Spin conditions in density-matrix bounds: the aminoxyl radical (H₂NO) with N–O at 2.1 Å, (5e, 4o)

The model geometry is Cs, with these bond lengths in Å: N–O 1.26; each N–H 1.02. Angles: H1–N–H2 118°, H1–N–O 120°. From there N–O is set to 2.1 Å, the pieces moving rigidly. H is the Coulomb Hamiltonian of 5 electrons in the 4 natural orbitals of a ²A′ CASSCF/def2-SVP solution, with 6 inner orbitals (4 a′, 2 a″) kept full. This finite model is defined by its integrals in double precision, and its lower bounds say nothing about the continuum.

Orbitals (Cs labels; main atomic weights):
1 (a′): on N; N 2p 76%, N 2s 13%
2 (a′): mixed; N 2p 51%, O 2p 49%
3 (a′): O 2p
4 (a′): σ*(N–O); O 2p 48%, N 2p 47%

The determinant Φ with occupations |2210⟩ and unpaired spins up lies at −130.0394 hartree. E is H's lowest doublet eigenvalue, in millihartree (mEh) from there, and −E will be called the correlation energy. How much does each way of imposing the spin tighten the lower bound, and can the bounds order the doublet and the quartet of this H?

Energy bounds are rounded outwards (lower ones down, upper ones up). The gaps and percentages that follow come from the printed numbers, and are rounded up where marked ≤.

⟨H⟩ is linear in the one- and two-electron density matrices (the moments), so its minimum under conditions that every state obeys is a lower bound, here certified in interval arithmetic. The minimizing moments are called the optimum. With annihilators a, occupations n = a†a and their total N, ⟨B†B⟩ ≥ 0 for any linear combination B of monomials aa (D), a†a† (Q) or a†a (G). For aaa (T1) or a†aa (T2), the three-electron terms cancel in ⟨B†B + BB†⟩ ≥ 0. T2′ is ⟨B†B + CC†⟩ ≥ 0, where C is of type a†aa and B adds single annihilators to it.

Full CI (20 ²A′ functions) gives a state Ψ with the leading weights |2210⟩ 0.601, |2012⟩ 0.233, |2111⟩ 0.155, |1121⟩ 0.0038, |2021⟩ 0.0015, |1211⟩ 0.0014 and occupations 1.991, 1.369, 1.007, 0.633. Ψ proves E ≤ −169.602 and is numerically exact, so a lower bound's gap to that is its own slack. The lowest quartet (⁴A′, led by |2111⟩ 0.895, |1211⟩ 0.073) is at most −162.766.

With only ⟨X(N − 5)⟩ = 0, for X = 1 or a†a, every spin is admitted. ⟨X(S_z − 1/2)⟩ = 0 admits every S ≥ 1/2. ⟨S²⟩ = 3/4 can also be put on spin-averaged moments. One can also fix ⟨S²⟩ together with any S_z of the doublet. In the top component, S_z = 1/2, which is Ψ's and has 3 ↑ and 2 ↓ electrons, ⟨S₋S₊⟩ = 3/4 − 1/2×3/2 = 0, so ⟨XS₊⟩ = 0 as well.

Lower bounds on E, with gaps over the correlation energy:
imposed | moments | DQG | DQG+T1 | DQG+T1+T2′ | seconds | ⟨S²⟩ at DQG
no spin | 86 | −174.62 (3.0%) | −172.21 (1.5%) | −169.949 (0.20%) | 0.03/0.04/0.1 | 1.09
S², averaged | 86 | −174.29 (2.8%) | −172.18 (1.5%) | −169.919 (0.19%) | 0.03/0.04/0.1 | 0.75
S_z = 1/2 alone | 198 | −170.723 (0.66%) | −169.792 (0.11%) | −169.603 (≤ 0.00059%) | 0.06/0.09/0.4 | 0.95
S², S_z = 1/2, S₊ | 198 | −170.235 (0.37%) | −169.724 (0.072%) | −169.603 (≤ 0.00059%) | 0.07/0.1/0.3 | 0.75

The top component closes 86% of the averaged DQG gap.

With S_z = 1/2 alone, the DQG optimum breaks ⟨XS₊⟩ = 0 for X = a†₄↓a₄↑.
term of XS₊ | Ψ | that optimum
a†₁↑a†₄↓a₄↑a₁↓ | 0.001 | 0.003
a†₂↑a†₄↓a₄↑a₂↓ | 0.024 | 0.042
a†₃↑a†₄↓a₄↑a₃↓ | −0.048 | −0.022
n₄↓ − n₄↑n₄↓ | 0.024 | 0.051
sum | 0.001 (0 before rounding) | 0.074

Even in the top component, the DQG optimum violates T1, for example on orbitals 1 [on N], 2 [mixed] and 4 [σ*(N–O)]. Take B₁ = a₂↓a₂↑a₁↓, B₂ = a₄↓a₄↑a₁↓ and B₃ = a₄↓a₂↑a₁↓ (braces are anticommutators).
rounded mean of | Ψ | DQG
{B₁†, B₁} = n₁↓n₂↑n₂↓ + (1−n₁↓)(1−n₂↑)(1−n₂↓) = 1 − n₁↓ − n₂↑ − n₂↓ + n₁↓n₂↑ + n₁↓n₂↓ + n₂↑n₂↓ | 0.6020 | 0.6082
{B₂†, B₂} = n₁↓n₄↑n₄↓ + (1−n₁↓)(1−n₄↑)(1−n₄↓) | 0.2340 | 0.2274
{B₃†, B₃} = n₁↓n₂↑n₄↓ + (1−n₁↓)(1−n₂↑)(1−n₄↓) | 0.0246 | 0.0262
{B₁†, B₂} = [n₁↓ + (1−n₁↓)]a†₂↑a†₂↓a₄↓a₄↑ = a†₂↑a†₂↓a₄↓a₄↑ | −0.3732 | −0.3697
{B₁†, B₃} = [n₁↓n₂↑ − (1−n₁↓)(1−n₂↑)]a†₂↓a₄↓ = −(1 − n₁↓ − n₂↑)a†₂↓a₄↓ | 0.1136 | 0.1109
{B₂†, B₃} = [n₁↓n₄↓ − (1−n₁↓)(1−n₄↓)]a†₄↑a₂↑ = −(1 − n₁↓ − n₄↓)a†₄↑a₂↑ | −0.0733 | −0.0739
For B = 2B₁ + 4B₂ + 3B₃, the last column gives ⟨B†B + BB†⟩ = 4×0.6082 + 16×0.2274 + 9×0.0262 − 16×0.3697 + 12×0.1109 − 24×0.0739 = −0.0510, against 0.0062 in Ψ. Alone, this 3×3 block gives E ≥ −170.200, closing 5.5% of the gap.

With averaged moments, the DQG optimum violates T1, for example on orbitals 2 [mixed], 3 [O 2p] and 4 [σ*(N–O)]. Take B₁ = a₃↓a₃↑a₂↑ and B₂ = a₄↓a₄↑a₂↑.
rounded mean of | averaged Ψ | DQG
{B₁†, B₁} = n₂↑n₃↑n₃↓ + (1−n₂↑)(1−n₃↑)(1−n₃↓) = 1 − n₂↑ − n₃↑ − n₃↓ + n₂↑n₃↑ + n₂↑n₃↓ + n₃↑n₃↓ | 0.003 | 0.016
{B₂†, B₂} = n₂↑n₄↑n₄↓ + (1−n₂↑)(1−n₄↑)(1−n₄↓) | 0.001 | 0.007
{B₁†, B₂} = [n₂↑ + (1−n₂↑)]a†₃↑a†₃↓a₄↓a₄↑ = a†₃↑a†₃↓a₄↓a₄↑ | −0.001 | −0.030
In the last column the cross term's size exceeds the Cauchy–Schwarz limit √(0.016×0.007) = 0.011. For B = B₁ + B₂, ⟨B†B + BB†⟩ = 0.016 + 0.007 − 2×0.030 = −0.037, against 0.002 in the averaged Ψ.

The quartet is bounded with averaged moments and ⟨S²⟩ = 15/4. With the top component's bounds and the two trial energies, that encloses its height above the doublet.
conditions | quartet ≥ | at least | at most
DQG | −162.767 | −162.767 − (−169.602) = 6.835 | −162.766 − (−170.235) = 7.469
DQG+T1 | −162.767 | −162.767 − (−169.602) = 6.835 | −162.766 − (−169.724) = 6.958
DQG+T1+T2′ | −162.767 | −162.767 − (−169.602) = 6.835 | −162.766 − (−169.603) = 6.837
DQG proves that the doublet is the lower of the two in these orbitals, and the last rung pins the splitting to a width of 0.002, or 0.029% of the trial energies' difference.